11 repelling beads joined by 10 springs into a tree

Classical beads a to k move in a plane. Each of the springs ab, bc, bj, bk, cd, cf, ch, de, fg, hi has the energy r²/2, and each of the 55 pairs of beads adds 1/r², r being their distance. Springs can cross. Enclose the lowest energy E₀.

Bounds are rounded outwards (lower ones down, upper ones up), the best c down, and energies in other dimensions up. Unless stated otherwise, gaps come from the printed bounds, and shares of the gap are rounded so that they add up.

For any w > 0, 1/r² ≥ m(w) − wr²/2 with m = √(2w), and equality at w = 2/r⁴. Giving each pair a weight w leaves Σ m(w) plus a quadratic form in the positions, with the matrix Ω = L − L(w), where L is the springs' graph Laplacian and L(w) that of the weights. So Ω ⪰ 0 proves E₀ ≥ Σ m(w).

Equal weights. The degrees are 1, 4, 4, 2, 1, 2, 1, 2, 1, 1, 1, and det(λ − L) = λ(λ − 1)²(λ² − 3λ + 1)²(λ⁴ − 12λ³ + 45λ² − 54λ + 11). Its lowest nonzero root, 0.2538, must cover the eigenvalue 11w of L(w), so w = 0.02307 (rounded down) and E₀ ≥ 11.81.

Paths. There are 10, 15, 18, 12 pairs at graph distances D = 1, 2, 3, 4. Try w = c/D⁴. By Cauchy–Schwarz a pair's r² is at most D times the sum of r² along a shortest path, so it loads each spring there by c/D³, shared equally among such paths. The loads, divided by c, are
bc: 1 + 6/8 + 12/27 + 9/64 = 2.3351
cd cf ch: 1 + 4/8 + 8/27 + 5/64 = 1.8744
ab bj bk: 1 + 3/8 + 3/27 + 3/64 = 1.533
de fg hi: 1 + 1/8 + 3/27 + 5/64 = 1.3142
Loads up to 1 keep Ω ⪰ 0, so c ≈ 0.428. The unrounded c gives m ≈ 0.9255, 0.2314, 0.1028, 0.0578 and E₀ ≥ 15.27. Testing Ω directly allows c = 0.5788, for 17.75.

Free weights. E is convex in the Gram matrix of the beads, so its minimum in 10 dimensions is easy to find, and its unrounded distances give the best w, here rounded down.
pairs | D | r | w | m | r in 2D
ab bj bk | 1 | 1.367 | 0.573 | 1.0705 | 1.35–1.42
bc | 1 | 1.655 | 0.266 | 0.7294 | 1.75
cd cf ch | 1 | 1.467 | 0.431 | 0.9284 | 1.48–1.51
de fg hi | 1 | 1.278 | 0.749 | 1.2239 | 1.29
ac cj ck | 2 | 2.605 | 0.0434 | 0.2946 | 2.48–3.17
aj ak jk | 2 | 2.074 | 0.108 | 0.4648 | 1.68–2.61
bd bf bh | 2 | 2.627 | 0.042 | 0.2898 | 2.47–3.25
ce cg ci | 2 | 2.745 | 0.0352 | 0.2653 | 2.76–2.79
df dh fh | 2 | 2.313 | 0.0698 | 0.3736 | 1.92–2.91
ad af ah dj dk fj fk hj hk | 3 | 3.428 | 0.0144 | 0.1697 | 2.37–4.67
be bg bi | 3 | 3.758 | 0.01 | 0.1414 | 3.56–4.54
dg di ef eh fi gh | 3 | 3.405 | 0.0148 | 0.1720 | 2.87–4.17
ae ag ai ej ek gj gk ij ik | 4 | 4.439 | 0.00514 | 0.1014 | 3.01–5.96
eg ei gi | 4 | 4.306 | 0.00582 | 0.1079 | 3.51–5.41
Ω has the diagonal 0.109, 1.859, 2.205, 0.566, 0.149, 0.566, 0.149, 0.566, 0.149, 0.109, 0.109, and exact elimination finds only the positive pivots 0.109, 0.186, 0.478, 0.352, 0.003, 0.258, 0.001, 0.02, 0.0005, 0.0005. So E₀ ≥ 19.68. Weights of 14 digits (<0.01 s) give 19.69, and with the best of 150 descents in 2D,
19.69 ≤ E₀ ≤ 20.35.

Relative to the upper bound, the gap is 42% with equal weights, 25% with paths, 13% with the best c and 3.2% with free weights. The relaxed optimum spans 5 dimensions (numerically), with Σx² = 23.0, 11.9, 11.9, 2.15, 2.15 along its principal axes. The trial has Σx² = 31.9, 22.3. Of the gap, from unrounded values, 0.2% is the quadratic form Ω, and the tangents lose 99.8%, led by the rows of ad (23.0%), aj (20.7%) and df (14.5%). The best energies found in 1D (34.73) and in 3D (19.75) obey the same bound.